Bottom of the lowest band, from local energies, in a base-centred monoclinic lattice with space group C2/c

A particle in the infinite continuum has H = −∇² + V, where

V = −2 C₁ + 2 C₂
C₁ = cos x cos y
C₂ = sin(x − z) sin y

The coordinates are the phases bᵢ·r of the conventional cell's reciprocal basis, so ∇² = ∂x² + 0.5∂x∂z + 1.25∂y² + 1.5∂z², with energies in units of ħ²b₁²/2m. Reciprocal vectors G = (h, j, l) have integer entries with h + j even, and |G|² = h² + 0.5hl + 1.25j² + 1.5l². Bound the least energy E₀, which is measured from V's mean.

Bounds are rounded outwards (lower ones down, upper ones up). Percentages come from the printed numbers.

Term by term V ≥ −(2×1 + 2×1) = −4, and subdividing the cell proves V ≥ v = −2.83. To improve on E₀ ≥ −2.83, write H = (∇ + ∇S)†·(∇ + ∇S) + ε, with S real and periodic. Here ε = V + ∇²S − |∇S|² is the local energy of exp(−S). The first term is nonnegative and annihilates exp(−S), so min ε ≤ E₀ ≤ max ε (Barta).

Build S from C₁ and C₂. Each symmetrized wave C below has −∇²C = tC, so its coefficient in ∇Cᵢ·∇Cⱼ is that in CᵢCⱼ times (tᵢ + tⱼ − t)/2.

wave | t | size at most
C₁ | 2.25 | 1
C₂ | 3.25 | 1
C₃ = cos 2x | 4 | 1
C₄ = cos 2y | 5 | 1
C₅ = sin 2y sin z | 6.5 | 1
C₆ = cos(2x − 2z) | 8 | 1
C₇ = cos 2x cos 2y | 9 | 1
C₈ = sin(2x − z) sin 2y | 9.5 | 1
C₉ = cos(2x − 2z) cos 2y | 13 | 1

C₁² = 1/4 + (1/4) C₃ + (1/4) C₄ + (1/4) C₇, so |∇C₁|² = 9/16 + (1/16) C₃ − (1/16) C₄ − (9/16) C₇
C₁C₂ = −(1/4) C₅ + (1/4) C₈, so ∇C₁·∇C₂ = (1/8) C₅ − (1/2) C₈
C₂² = 1/4 − (1/4) C₄ − (1/4) C₆ + (1/4) C₉, so |∇C₂|² = 13/16 − (3/16) C₄ + (3/16) C₆ − (13/16) C₉

For S = s₁C₁ + s₂C₂, ε has mean −0.5625 s₁² − 0.8125 s₂², and its terms include C₁ times −2 − 2.25 s₁ and C₂ times 2 − 3.25 s₂.

The coefficients −8/9 and 8/13 would make ∇²S cancel V. Tuned for a term-by-term estimate, S = −0.6 C₁ + 0.61 C₂ gives
ε = −0.50483125 − 0.65 C₁ + 0.0175 C₂ − 0.0225 C₃ + 0.09226875 C₄ + 0.0915 C₅ − 0.06976875 C₆ + 0.2025 C₇ − 0.366 C₈ + 0.30233125 C₉.
The waves add up to at most 1.8144 in size, so E₀ ≥ −2.320.

Tuned for the true minimum, S = −0.55 C₁ + 0.45 C₂ gives
ε = −0.3346875 − 0.7625 C₁ + 0.5375 C₂ − 0.01890625 C₃ + 0.056875 C₄ + 0.061875 C₅ − 0.03796875 C₆ + 0.17015625 C₇ − 0.2475 C₈ + 0.16453125 C₉.
At (0, 0, π/2), ε ≈ −1.016, and subdivision proves −1.032 ≤ ε ≤ 0.94 everywhere.

Since min ε is concave in S, it can be maximized numerically, and then proved by subdivision. The listed waves join S in order of their terms' sizes in the last ε above. The shortfall is measured from the upper end of −0.6498 ≤ E₀ ≤ −0.6497, which Ritz's method and a Schur complement give in 591 fully symmetric functions (the ground state is positive, so it has that symmetry).

waves in S | rounded coefficients of C₁, C₂ | E₀ ≥ | relative shortfall | time
C₁ and C₂ | −0.55, 0.45 | −1.032 | 59% | 92 ms
+ C₇, C₈ | −0.68, 0.46 | −0.936 | 44% | 0.2 s
+ C₄, C₅, C₉ | −0.71, 0.52 | −0.803 | 24% | 1.4 s
+ C₃, C₆ | −0.73, 0.54 | −0.748 | 15% | 2.2 s
+ 9 more from the previous row's ε | −0.77, 0.55 | −0.690 | 6.2% | 0.7 s
+ 18 more from the previous row's ε | −0.80, 0.57 | −0.660 | 1.6% | 1.4 s

The dual of the first row minimizes the energy over densities subject only to the uncertainty relation ⟨−∇²⟩ ≥ (81/64) ⟨C₁⟩²/⟨9/16 + (1/16) C₃ − (1/16) C₄ − (9/16) C₇⟩ and those for other mixtures of C₁ and C₂. These means are uncertified:

mean of | relaxed density | ground state
C₁ | 0.42 | 0.34
C₂ | −0.35 | −0.24
−∇² | 0.52 | 0.50

Second-order perturbation theory gives −2²×(1/4)/2.25 − 2²×(1/4)/3.25 ≈ −0.7521, which is provably too low, by about 16% of |E₀|.